An off-centre donor in a parabolic well

The confinement has ω_z = 2. In effective atomic units and without spin, H = ½p² + 2(z − 2)² − 1/r. Enclose E, the lowest level with L_z = m = 1, in the 3D continuum.

Bounds, including intermediate ones, are rounded outwards (lower ones down, upper ones up), and each ε up to which W ≥ 0 is proved is rounded down. Gaps and percentages come from the printed numbers.

Expanded, H = H₀ − 1/r with H₀ = ½p² + 2z² − 8z + 8. Its spectrum in the sector starts at E₀ = 0.5·2 = 1.

Dropping the harmonic terms leaves the Coulomb level n = 2, so E ≥ −1/8. Giving 0.215p² to the attraction puts its level n = 2 at −0.125/0.43. Then H₀ − 0.215p² starts at 1·√0.57 ≥ 0.7549. Together, E ≥ 0.4642. From above, the trial function r e^(−λr) with nℓ = 2p has ⟨H⟩ = 0.5λ² − 0.5λ + 8 + 3/λ², and λ = 1.7 gives E ≤ 9.6331.

To prove E ≥ ε, show that H − ε has no negative eigenvalue. For a share t of the kinetic energy, write H − ε = [t(p² + λ²)/2 − 1/r] + W. The bracket is diagonal in the Sturmians, which are Coulomb functions with the common exponent λ and ⟨1/r⟩ = 1. Its entries are tλn − 1, with n = radial nodes + ℓ + 1, so only the first few are negative. If W ≥ 0, then W ≥ WP(PWP)⁻¹PW for any projector P (Aronszajn), and with P on a few Sturmians that leaves a finite matrix. For one function φ, with w = ⟨s, Wφ⟩ on each Sturmian s, the determinant changes sign, so that one negative eigenvalue is lifted, if ⟨φ, Wφ⟩ + Σw²/(tλn − 1) < 0. Sturmians left out of a table have w = 0.

Take t = 0.32, λ = 1.3 and ε = 0.53. Then H₀ − 0.16p² starts at 1·√0.68 ≥ 0.82462. That is at least ε + tλ²/2 = 0.8004, so W ≥ 0. For the single Sturmian φ with nℓ = 2p,
  Wφ = [1.768/r + 6.625 + 2z² − 8z]φ.
The table has each operator's element between s and φ at λ = 1. By scaling, w is their sum with the weights 6.625/1.3 ≈ 5.0962, 2/1.3³ ≈ 0.91033 and −8/1.3² ≈ −4.7337, plus 1.768 for s = φ.
s (nℓ) | overlap | z² | z | w | tλn − 1 | w²/(tλn − 1)
2p | 2 | 3 | 0 | 14.691 | −0.168 | −1284.7
3p | −1 | −9/2 | 0 | −9.1927 | 0.248 | 340.75
3d | 0 | 0 | 3 | −14.201 | 0.248 | 813.18
4p | 0 | 9√10/10 | 0 | 2.5908 | 0.664 | 10.109
4d | 0 | 0 | −√6/2 | 5.7976 | 0.664 | 50.621
4f | 0 | 8√15/5 | 0 | 5.6411 | 0.664 | 47.925
5p | 0 | −3√5/10 | 0 | −0.61067 | 1.08 | 0.34529
5f | 0 | −2√30/5 | 0 | −1.9944 | 1.08 | 3.6830
The last column and ⟨φ, Wφ⟩ = 14.691 add up to −3.4 < 0. That lifts the bracket's only negative entry, so E ≥ 0.53.

Now P takes all Sturmians with n ≤ N. The upper bound is Rayleigh–Ritz's in the same shells, with its own λ, and both are checked in interval arithmetic.
N | functions | λ | t | lower | upper | gap/binding | seconds, given λ
2 | 1 | 1.3 | 0.32 | 0.54 | 9.7 | 67 | 0.01
3 | 3 | 1.5 | 0.22 | 0.63 | 3.5 | 21 | 0.01
4 | 6 | 1.8 | 0.15 | 0.67 | 1.81 | 8.3 | 0.01
6 | 15 | 2 | 0.11 | 0.72 | 1.33 | 4.5 | 0.01
8 | 28 | 1.5 | 0.15 | 0.75 | 1.12 | 2.7 | 0.01
11 | 55 | 2 | 0.088 | 0.773 | 0.959 | 1.4 | 0.02
15 | 105 | 2.5 | 0.054 | 0.796 | 0.902 | 0.77 | 0.03
21 | 210 | 3 | 0.033 | 0.825 | 0.875 | 0.36 | 0.08
29 | 406 | 4 | 0.0176 | 0.850 | 0.8651 | 0.11 | 0.5
37 | 666 | 4 | 0.0166 | 0.8586 | 0.8630 | 0.032 | 2
The binding energy obeys 0.1370 ≤ E₀ − E ≤ 0.1414, and relative gaps use its lower end. The earlier lower bounds fall short of the best upper one by 721% (free atom), 291% (shared kinetic energy) and 243% (one-function projection).

Keeping only the lowest angular momenta, at N = 21 and the same λ, with t searched afresh:
max ℓ | its weight in ψ at N = 37 (uncertified) | lower | upper
1 | 0.2862 | 0.39 | 9.5
2 | 0.2670 | 0.55 | 3.2
3 | 0.0577 | 0.63 | 1.52
4 | 0.1324 | 0.69 | 1.28
5 | 0.0580 | 0.71 | 1.19

At N = 21 and λ = 3, a small t leaves more Sturmians with tλn < 1, and a large t makes W ≥ 0 fail sooner:
t | 1/(tλ) | W ≥ 0 is proved up to ε = | lower
0.003 | 111 | 0.9849 | none found
0.008 | 41.7 | 0.9599 | none found
0.02 | 16.7 | 0.8999 | 0.39
0.033 | 10.1 | 0.8348 | 0.825
0.066 | 5.05 | 0.6694 | 0.669

The best Ritz function's moments (uncertified), with the first trial's in brackets, are ⟨1/r⟩ ≈ 0.221 (0.850), ⟨x² + y²⟩ ≈ 25.7 (2.08), ⟨z²⟩ ≈ 4.22 (0.519) and ⟨z⟩ ≈ 1.99 (0).

Other levels, bounded the same way:
sector | level | lower | upper | level − E ≥ | ≤
m = 0 | 1 | 0.72108 | 0.72150 | −0.14192 | −0.13710

Varying a factor on the confining frequencies:
factor | E₀ | binding at least | at most
0.3 | 0.3 | 0.13935 | 0.13940
0.7 | 0.7 | 0.1372 | 0.1418
1 | 1 | 0.1370 | 0.1414